The vorticity at which a superconducting disc nucleates in a uniform field

The linearized Ginzburg–Landau operator H = (−i∇ − A)² − 16r² acts on the continuum disc r < 1, with ∂ψ/∂r = 0 at r = 1. The field is B = 6, plus a line of 2/3 flux quanta at the centre, where ψ vanishes, so A_φ = (2/3)/r + 3r. Which angular factor e^(imφ) has the lowest level E, and what is E?

Bounds, including those on the potential, are rounded outwards (lower ones down, upper ones up). Gaps come from the printed numbers.

The enclosed flux is Φ = 2/3 + 3r² quanta, and sector m has the potential (m − Φ)²/r² − 16r². Since 2/3 ≤ Φ ≤ 11/3, any m < 0 or m > 4 has a higher potential everywhere than the nearer of those two, and can't be lowest. Put x = r² and write the radial function as r^|m − 2/3| f(x). For f > 0 obeying the boundary conditions, a sector's lowest level lies within the range of Hf/f (Barta). When its numerator and denominator are expanded in x^j(1 − x)^(n − j), with n the larger degree, Hf/f is a weighted mean of the ratios of their coefficients. Numerical solutions suggest separating the sectors at −7.2.

The potential alone exceeds −2.6 for m = 0.

m = 2: Hf = [−12x f″ − 28f′ − (24 + 21x)f]/3, with f′(1) = −(2/3)f(1).
  f = 25 − 9x² + 2x³, f′ = −18x + 6x²,
  Hf/f = (−200 + 65x − 32x² + 47x³ − 14x⁴)/(25 − 9x² + 2x³).
The ratios are −200/25 ≈ −8.00, −735/100 ≈ −7.35, −1037/141 ≈ −7.35, −622/84 ≈ −7.40, −134/18 ≈ −7.44, all below −7.2.

m = 1: Hf = [−12x f″ − 16f′ − (6 + 21x)f]/3, with f′(1) = −(1/6)f(1).
  f = 6 + x − x², f′ = 1 − 2x,
  Hf/f = (−52 − 76x − 15x² + 21x³)/(18 + 3x − 3x²).
The ratios are −52/18 ≈ −2.89, −232/57 ≈ −4.07, −323/57 ≈ −5.67, −122/18 ≈ −6.78, all above −7.2.

m = 3: Hf = [−12x f″ − 40f′ − (42 + 21x)f]/3, with f′(1) = −(7/6)f(1).
  f = 54 − 29x − 4x² + 3x³, f′ = −29 − 8x + 9x²,
  Hf/f = (−1108 + 500x + 201x² − 42x³ − 63x⁴)/(162 − 87x − 12x² + 9x³).
The ratios are −1108/162 ≈ −6.84, −3932/561 ≈ −7.01, −4947/699 ≈ −7.08, −2572/372 ≈ −6.91, −512/72 ≈ −7.11, all above −7.2.

m = 4: Hf = [−12x f″ − 52f′ − (60 + 21x)f]/3, with f′(1) = −(5/3)f(1).
  f = 9 − 7x + x², f′ = −7 + 2x,
  Hf/f = (−176 + 103x + 87x² − 21x³)/(27 − 21x + 3x²).
The ratios are −176/27 ≈ −6.52, −425/60 ≈ −7.08, −235/42 ≈ −5.60, −7/9 ≈ −0.78, all above −7.2.

So the ground state has m = 2. Polynomials fitted to flatten Hf/f about the numerical energies, checked exactly, for it and for m = 3, which lies about 0.417 higher:
degree | E ≥ | E ≤ | m = 3 level ≥ | ≤ | E's gap/splitting | seconds
3 | −7.485 | −7.385 | −7.057 | −6.991 | 0.24 | 0.008
4 | −7.4403 | −7.4326 | −7.0241 | −7.0156 | 0.018 | 0.01
6 | −7.436426 | −7.436398 | −7.019871 | −7.019848 | 6.7e-5 | 0.01
8 | −7.436412578 | −7.436412526 | −7.019859244 | −7.019859211 | 1.2e-7 | 0.02

The candidate sectors' lowest levels are about 1.747 (m = 0), −5.178 (m = 1), −7.4364 (m = 2), −7.0199 (m = 3) and −4.154 (m = 4).

The lowest sector as B is scaled, with the flux line fixed:
factor | m | lower | upper
0.3 | 1 | −8.8389 | −8.8388
0.55 | 1 | −8.1260 | −8.1259
0.85 | 2 | −7.8914 | −7.8913
1 | 2 | −7.4365 | −7.4364
1.1 | 3 | −7.0980 | −7.0979